A particle in a floor plan of nine rectangles

A · · B
C D E F
G H I ·

The columns are 2, 1, 1 and 1 wide, and the rows, from the top, 1, 2 and 2 high. Bound the lowest eigenvalue λ of the continuum −∇² in the lettered region, with ψ = 0 on its walls. Which shared edges matter most to the lower bound?

Bounds are rounded outwards (lower ones down, upper ones up). Gaps and losses come from the printed bounds.

Enlarging the region lowers λ, so the enclosing 5×5 box gives λ ≥ π²(1/25 + 1/25) ≥ 0.7895. Rounding it into a disc of the same area 21 also lowers it (Faber–Krahn), so λ ≥ 2.4048²π/21 ≥ 0.8651. Along a wall-to-wall chord of length ℓ, the kinetic energy is at least π²/ℓ² per unit probability. Summed over the axis-parallel chords through a point, 1/ℓ² is 1/25 + 1/25 = 2/25 in C; 1/25 + 1/16 = 41/400 in D, E and G; 1/16 + 1/16 = 1/8 in H and I; 1/25 + 1/9 = 34/225 in F; 1/25 + 1/4 = 29/100 in A; 1/9 + 1 = 10/9 in B. So λ ≥ 2π²/25 ≥ 0.7895.

The inscribed 4×4 rectangle CDEGHI gives λ ≤ π²/8 ≤ 1.234. A better trial state mixes the normalized ground states of three rectangles, each extended by zero: u₁ on CDEGHI (4×4, level 1.234), u₂ on ACG (2×5, level 2.863) and u₃ on CDEF (5×2, level 2.863). Where they overlap, (∫uᵢuⱼ, ∫∇uᵢ·∇uⱼ) is (0.558, 0.565) for u₁u₂ and u₁u₃; (0.336, 0.266) for u₂u₃. These are rounded to the safe side, and ψ = 10u₁ + u₂ + u₃ has ∫ψ² ≥ 124.992 and ∫|∇ψ|² ≤ 152.258, so λ ≤ 1.219.

Hersch's method gives each shared edge its own number p, and adds p∫ψ² over that edge to the energy on one side and −p∫ψ² on the other, which changes nothing in total. Each rectangle then separates into intervals with these Robin coefficients at their ends (∞ at walls), and λ is at least the lowest rectangle's level. The table gives each interval's two coefficients and its ground state, with rounded constants and coordinates measured within the rectangle, and adds up the exact levels, each rounded down.

rectangle | x ends: ground state | y ends: ground state | level ≥
A | (∞, ∞): sin(πx/2) | (−1.42, ∞): sinh(1.17(1−y)) | 2.467 − 1.371 = 1.096
B | (∞, ∞): sin(πx) | (−2.98, ∞): sinh(2.96(1−y)) | 9.869 − 8.787 = 1.082
C | (∞, 0.07): sin(0.828x) | (0.07, 1.42): sin(0.631(2−y) + 0.42) | 0.684 + 0.398 = 1.082
D | (−0.07, 0.49): cos(0.581x + 0.12) | (0.14, ∞): sin(0.866(2−y)) | 0.337 + 0.749 = 1.086
E | (−0.49, 1.24): sin(0.337(1−x) + 0.27) | (0.42, ∞): sin(0.987(2−y)) | 0.113 + 0.973 = 1.086
F | (−1.24, ∞): sinh(0.869(1−x)) | (∞, 2.98): sin(1.36y) | −0.756 + 1.841 = 1.085
G | (∞, −0.07): sin(0.738x) | (∞, −0.07): sin(0.738y) | 0.544 + 0.544 = 1.088
H | (0.07, 0.65): cos(0.782x − 0.089) | (∞, −0.14): sin(0.685y) | 0.612 + 0.468 = 1.080
I | (−0.65, ∞): sin(0.990(1−x)) | (∞, −0.42): sin(0.341y) | 0.979 + 0.116 = 1.095

Hence λ ≥ 1.080, set by H. Subdividing tightens this. Each row below uses the optimal p on its grid for the lower bound, and Rayleigh–Ritz with piecewise biquadratic functions for the upper one. Graded parts grow as 1:3:5:… from both ends.

parts per side | numbers p | functions | lower | upper | gap/upper | time
1 | 10 | 21 | 1.085 | 1.150 | 5.7% | 10 ms
2 equal | 56 | 113 | 1.104 | 1.136 | 2.8% | 20 ms
4 equal | 256 | 513 | 1.117 | 1.133 | 1.4% | 30 ms
8 equal | 1088 | 2177 | 1.1247 | 1.1315 | 0.60% | 80 ms
8 graded | 1088 | 2177 | 1.1276 | 1.1309 | 0.29% | 90 ms
16 graded | 4480 | 8961 | 1.12981 | 1.13074 | 0.082% | 1.0 s

The certificate's 1.080 closes 81% of the gap between Faber–Krahn's 0.8651 and the upper bound 1.13074.

The undivided rectangles give 1.085 with optimal p. Here one edge at a time is held at p = 0, a plain Neumann cut, and the others are re-optimized.

edge | size of its best p | λ ≥ | loss
A–C | 1.42 | 0.960 | 0.125
E–F | 1.24 | 0.992 | 0.093
H–I | 0.66 | 0.993 | 0.092
D–E | 0.49 | 1.004 | 0.081
E–I | 0.42 | 1.068 | 0.017
B–F | 2.98 | 1.069 | 0.016
D–H | 0.14 | 1.078 | 0.007
C–D | 0.07 | 1.080 | 0.005
C–G or G–H | 0.07 | 1.082 | 0.003

The largest p, 2.98 at B–F, isn't the most needed: its two rectangles hold 0.6% of the best trial state, and those of A–C hold 28%.